The best order of 7 unequal ions in a linear harmonic trap

7 classical particles move on the x axis: 3 of kind A (charge q = 2, trap energy x²), 2 of kind B (charge q = 3, trap energy 1.5x² − 0.3x) and 2 of kind C (charge q = 4, trap energy 2x² − 2x). A pair at distance r adds qq′/r. Find the order in the ground state, and enclose its energy E₀.

Bounds, including the cost of other orders, are rounded outwards (lower ones down, upper ones up), and the closest rival's energy down and its slack up. Percentages come from the printed bounds.

In a fixed order each pair energy is convex in x′ − x, so it lies above its tangent at trial positions, a constant force qq′/r². The particles then decouple. With G the net force on one from the others and the linear term, minimizing kx²/2 − Gx, where k = q, gives E ≥ E_trial − Σ (kx − G)²/(2k) for that whole order. Take AAABBCC at −3.38, −2.37, −1.51, −0.57, 0.47, 1.69, 3.16. For each later particle, a row gives the distance, the pair energy and the force on that particle.
A₁ | 1.01, 3.9604, 3.921 | 1.87, 2.139, 1.144 | 2.81, 2.1352, 0.76 | 3.85, 1.5584, 0.405 | 5.07, 1.5779, 0.311 | 6.54, 1.2232, 0.187
A₂ | 0.86, 4.6512, 5.408 | 1.8, 3.3333, 1.852 | 2.84, 2.1127, 0.744 | 4.06, 1.9704, 0.485 | 5.53, 1.4467, 0.262
A₃ | 0.94, 6.383, 6.79 | 1.98, 3.0303, 1.53 | 3.2, 2.5, 0.781 | 4.67, 1.7131, 0.367
B₄ | 1.04, 8.6538, 8.321 | 2.26, 5.3097, 2.349 | 3.73, 3.2172, 0.863
B₅ | 1.22, 9.8361, 8.062 | 2.69, 4.461, 1.658
C₆ | 1.47, 10.8844, 7.404
particle | G | kx | slack
A₁ | −6.728 | −6.76 | 0.00026
A₂ | −4.83 | −4.74 | 0.0020
A₃ | −2.916 | −3.02 | 0.0027
B₄ | −1.831 | −1.71 | 0.0024
B₅ | 1.58 | 1.41 | 0.0048
C₆ | 6.584 | 6.76 | 0.0039
C₇ | 12.741 | 12.64 | 0.0013
The rows' pair energies sum to 12.5941 + 13.5143 + 13.6264 + 17.1807 + 14.2971 + 10.8844, and the trap adds 36.1535. The minimum for AAABBCC is therefore in [118.233, 118.251].

trial for AAABBCC | lower | upper | gap/E₀
equal spacing 1.1 from −3.7, matched to the equilibrium | 102 | 121 | 16%
equilibrium rounded to 0.1 | 117.31 | 118.31 | 0.85%
equilibrium rounded to 0.01 | 118.233 | 118.251 | 0.015%
equilibrium rounded to 0.001 | 118.24930 | 118.24944 | 0.00012%

The closest rival, AABABCC, taken at −3.36, −2.34, −1.34, −0.43, 0.48, 1.69, 3.17, has the unbalanced forces 0.031, −0.082, −0.069, 0.025, 0.129, 0.025, −0.059, so it can't go below its energy less its slack, 118.562 − 0.007 = 118.555. Certifying all 210 orders at their equilibria, in interval arithmetic, took 0.3 s. The table has the lowest 14 and the highest two.
rank | order | spacings | E, at least
1 | AAABBCC | 1.01, 0.86, 0.94, 1.04, 1.21, 1.48 | 118.24942
2 | AABABCC | 1.02, 1.00, 0.91, 0.91, 1.21, 1.48 | 118.562
3 | AABBACC | 1.02, 1.01, 1.05, 0.91, 1.07, 1.47 | 118.722
4 | ABAABCC | 1.17, 0.95, 0.79, 0.91, 1.20, 1.47 | 119.070
5 | ABABACC | 1.17, 0.96, 0.92, 0.90, 1.07, 1.47 | 119.201
6 | ABBAACC | 1.18, 1.10, 0.89, 0.78, 1.06, 1.47 | 119.52
7 | AAABCBC | 1.01, 0.87, 0.95, 1.18, 1.17, 1.36 | 119.68
8 | AABBCAC | 1.02, 1.01, 1.07, 1.17, 1.04, 1.20 | 119.78
9 | BAAABCC | 1.06, 0.82, 0.78, 0.90, 1.20, 1.47 | 119.86
10 | AABACBC | 1.02, 1.01, 0.93, 1.04, 1.16, 1.36 | 119.97
11 | BAABACC | 1.06, 0.83, 0.91, 0.90, 1.06, 1.47 | 119.98
12 | ABABCAC | 1.18, 0.97, 0.93, 1.17, 1.04, 1.20 | 120.25
13 | BABAACC | 1.07, 0.96, 0.89, 0.78, 1.06, 1.47 | 120.27
14 | ABAACBC | 1.18, 0.96, 0.80, 1.03, 1.16, 1.36 | 120.46
209 | CCABAAB | 1.39, 0.95, 0.85, 0.86, 0.80, 1.05 | 134.91
210 | CCBAAAB | 1.39, 1.08, 0.84, 0.75, 0.79, 1.05 | 135.15
The first equilibrium's energy is at most 118.24943. So 118.24942 ≤ E₀ ≤ 118.24943, and the ground state is AAABBCC. Any other order costs at least 0.31 more, about 0.26% of E₀.